Random isotopes in a harmonic triangular lattice: the zero-point energy

Atoms of mass 1 on the infinite triangular lattice have one displacement x each. A site has 6 neighbours. A bond costs ½K(x_i − x_j)², with K = 1. Independently, with probability 1/2, each atom has its mass multiplied by 1/2.
Bound the quantum ground-state energy per atom, e, with ħ = 1.

Bounds and ranges, including those in percent, are rounded outwards (lower ends down, upper ends up). Gaps and other percentages come from the printed bounds.

Let ξ = 1 or 2 be the factor on an atom's inverse mass, so that ξ_k = ⟨ξᵏ⟩ = 3/2, 5/2, 9/2, 17/2, 33/2. With D the force-constant matrix in mass-weighted coordinates, e = ½ tr √D per atom. This is 1.185221 to 1.185242 if every ξ = 1, and 1.676155 to 1.676186 if every ξ = 2. It is jointly concave in the ξ's and, as a trace norm, jointly convex in their square roots. By Jensen's inequality, the uniform crystal with ξ = 3/2 gives e ≤ 1.45162, and that with ξ = 1.457 ≤ ⟨√ξ⟩² gives e ≥ 1.43063. The latter is also the energy of two pure domains, up to rounding, and in that form e ≥ 1/2 × 1.185221 + 1/2 × 1.676155 ≥ 1.43068.

At most μ₀ = 1 mode per atom can have ω > 0. The moments μ_k = tr Dᵏ per atom are sums over closed walks on the atoms. Staying has the weight 6/m, and stepping along a bond −K/m. Using one atom j times brings a factor ξ_j:
μ₁ = 6ξ₁ = 9
μ₂ = 36ξ₂ + 6ξ₁² = 207/2
μ₃ = 216ξ₃ + 108ξ₁ξ₂ − 12ξ₁³ = 2673/2
μ₄ = 1296ξ₄ + 864ξ₁ξ₃ + 438ξ₂² − 228ξ₁²ξ₂ + 24ξ₁⁴ = 36849/2
μ₅ = 7776ξ₅ + 6480ξ₁ξ₄ + 6660ξ₂ξ₃ − 1260ξ₁²ξ₃ − 1320ξ₁ξ₂² + 480ξ₁³ξ₂ − 60ξ₁⁵ = 2114487/8

Now 2e sums ω over the modes, and μ_k sums ω²ᵏ. By Hölder's inequality, e ≤ ½√(μ₀μ₁) ≤ 1.5000 and e ≥ ½√(μ₁³/μ₂) ≥ 1.3269. Polynomials that are nonnegative for ω ≥ 0 and have no odd power beyond ω, summed over the modes, do better:
(ω − 2)²(ω − 4)²(ω² + 12ω + 44) = ω⁶ − 48ω⁴ + 1200ω² − 3456ω + 2816 ≥ 0, so 6912e ≤ 2816μ₀ + 1200μ₁ − 48μ₂ + μ₃, or e ≤ 1.4446.
ω(ω − 3)²(ω − 4)²(61ω³ + 854ω² + 4309ω + 8232) = 61ω⁸ − 3194ω⁶ + 64621ω⁴ − 762480ω² + 1185408ω ≥ 0, so 2370816e ≥ 762480μ₁ − 64621μ₂ + 3194μ₃ − 61μ₄, or e ≥ 1.3999.

Such polynomials with n double roots need the moments up to μ_2n, and the best roots are Gauss nodes. The moments are exact, from an expansion in the fluctuations of ξ with the listed number of terms.
n | μ_2n/μ_(2n−1) | terms | e ≥ | e ≤ | gap/upper bound | seconds from n − 1 to n
2 | 13.8 | 188 | 1.408 | 1.443 | 2.4% | 0.003
3 | 14.7 | 1402 | 1.4219 | 1.4353 | 0.93% | 0.005
4 | 15.2 | 9386 | 1.4270 | 1.4333 | 0.44% | 0.02
5 | 15.5 | 59354 | 1.4289 | 1.4325 | 0.25% | 0.2
6 | 15.7 | 365322 | 1.43001 | 1.43213 | 0.15% | 1
7 | 15.8 | 2211808 | 1.43053 | 1.43194 | 0.098% | 9
The moments haven't caught up with the lower bound from uniform crystals, and 1.43068 ≤ e ≤ 1.43194.

The random mixture lies at most 0.088% above two pure domains. At other probabilities, with n = 6 or the domains for the lower bound:
probability | μ₁ | μ₂ | e ≥ | e ≤ | excess over domains
0.1 | 6.6 | 54.06 | 1.23431 (domains) | 1.23516 | at most 0.069%
0.25 | 7.5 | 72.375 | 1.30795 (domains) | 1.30919 | at most 0.095%
0.75 | 10.5 | 135.375 | 1.55342 (domains) | 1.55460 | at most 0.076%
0.9 | 11.4 | 154.86 | 1.62706 (domains) | 1.62784 | at most 0.048%